Casimir bounds for a Heisenberg magnet on the infinite kagome lattice

Site i has spin sᵢ and spin vector Sᵢ (ħ = 1), for which its name also stands. Letters name the sites of a cell, subscripts give the cell's coordinates, and H is the sum of h over all translations. Enclose the ground-state energy per cell, e₀, for
  (a) h = 2a₀₀·b₀₀ + 2a₀₀·c₀₀ + 2b₀₀·c₀₀ + a₁₀·b₀₀ + a₀₁·c₀₀ + b₀₁·c₁₀, with all spins 1/2
  (b) h = 5a₀₀·b₀₀ + 5a₀₀·c₀₀ + 5b₀₀·c₀₀ + 4a₁₀·b₀₀ + 4a₀₁·c₀₀ + 4b₀₁·c₁₀, with all spins 1/2

(a) Giving each term its own lowest eigenvalue, e₀ ≥ −27/4. Larger blocks can do better, and the addition of angular momenta solves some of them. Translates of a term count as the same term.

If the spins of two groups of sites add up to p ≥ q, the scalar product of their spin vectors is at least −q(p + 1). Allowing stars (a site with some of its neighbours), write h as the sum of the left sides in
  (1/2)a₀₀·(b₀₀ + c₀₀) ≥ −(1/2)·(1/2)·2 = −1/2
  (1/2)a₁₁·(c₁₀ + b₀₁ + b₁₁ + c₁₁) ≥ −(1/2)·(1/2)·3 = −3/4
  (1/2)b₀₀·(a₀₀ + c₀₀) ≥ −1/2
  (1/2)b₀₁·(c₁₀ + a₀₁ + c₀₁ + a₁₁) ≥ −3/4
  (1/2)c₀₀·(a₀₀ + b₀₀) ≥ −1/2
  (1/2)c₁₀·(a₁₀ + b₁₀ + b₀₁ + a₁₁) ≥ −3/4
The shared terms add up: 1/2 + 1/2 + 1/2 + 1/2 = 2 for a₀₀·b₀₀, a₀₀·c₀₀, b₀₀·c₀₀; 1/2 + 1/2 = 1 for a₀₁·c₀₀, a₁₀·b₀₀, b₀₁·c₁₀. So e₀ ≥ −15/4 = −3.75.

Over all pairs of a group with total spin S, Σ Sᵢ·Sⱼ = [S(S+1) − Σ sᵢ(sᵢ+1)]/2. Allowing fully connected groups, write h as the sum of the left sides in
  2[a₀₀·b₀₀ + a₀₀·c₀₀ + b₀₀·c₀₀] ≥ 2(3/4 − 3·(3/4))/2 = −3/2
  c₁₀·b₀₁ + c₁₀·a₁₁ + b₀₁·a₁₁ ≥ (3/4 − 3·(3/4))/2 = −3/4
So e₀ ≥ −9/4 = −2.25.

For an upper bound, take the state, repeated under the translations (x, y) with y even, with
  the singlets a₁₁·b₁₁ = b₁₀·c₁₀ = c₀₁·a₀₂ = −3/4
A bond between separate factors of the state gives ⟨Sᵢᶻ⟩⟨Sⱼᶻ⟩. Two cells give e₀ ≤ [2·(−3/4) + 2·(−3/4) − 3/4]/2 = −15/8 = −1.875.

Hence −2.25 ≤ e₀ ≤ −1.875, a gap of 20% of the trial energy's depth below the spectrum's mean (at 0).

(b) Term by term, e₀ ≥ −81/4.

Allowing stars, write h as the sum of the left sides in
  (1/2)a₀₀·(b₀₀ + c₀₀) ≥ −1/2
  2a₁₁·(c₁₀ + b₀₁ + b₁₁ + c₁₁) ≥ −2·(1/2)·3 = −3
  (1/2)b₀₀·(a₀₀ + c₀₀) ≥ −1/2
  2b₀₁·(c₁₀ + a₀₁ + c₀₁ + a₁₁) ≥ −3
  (1/2)c₀₀·(a₀₀ + b₀₀) ≥ −1/2
  2c₁₀·(a₁₀ + b₁₀ + b₀₁ + a₁₁) ≥ −3
Here 1/2 + 2 + 1/2 + 2 = 5 for a₀₀·b₀₀, a₀₀·c₀₀, b₀₀·c₀₀; 2 + 2 = 4 for a₀₁·c₀₀, a₁₀·b₀₀, b₀₁·c₁₀. So e₀ ≥ −21/2 = −10.5.

Allowing fully connected groups, write h as the sum of the left sides in
  5[a₀₀·b₀₀ + a₀₀·c₀₀ + b₀₀·c₀₀] ≥ 5(3/4 − 3·(3/4))/2 = −15/4
  4[c₁₀·b₀₁ + c₁₀·a₁₁ + b₀₁·a₁₁] ≥ 4(3/4 − 3·(3/4))/2 = −3
So e₀ ≥ −27/4 = −6.75.

For an upper bound, take the state, repeated under the translations (x, y) with y even, with
  the singlets a₁₀·b₁₀ = b₀₁·c₀₁ = c₀₀·a₀₁ = −3/4
Two cells give e₀ ≤ [5·(−3/4) + 4·(−3/4) + 5·(−3/4)]/2 = −21/4 = −5.25.

Hence −6.75 ≤ e₀ ≤ −5.25, a gap of 29% of the trial energy's depth below the spectrum's mean (at 0).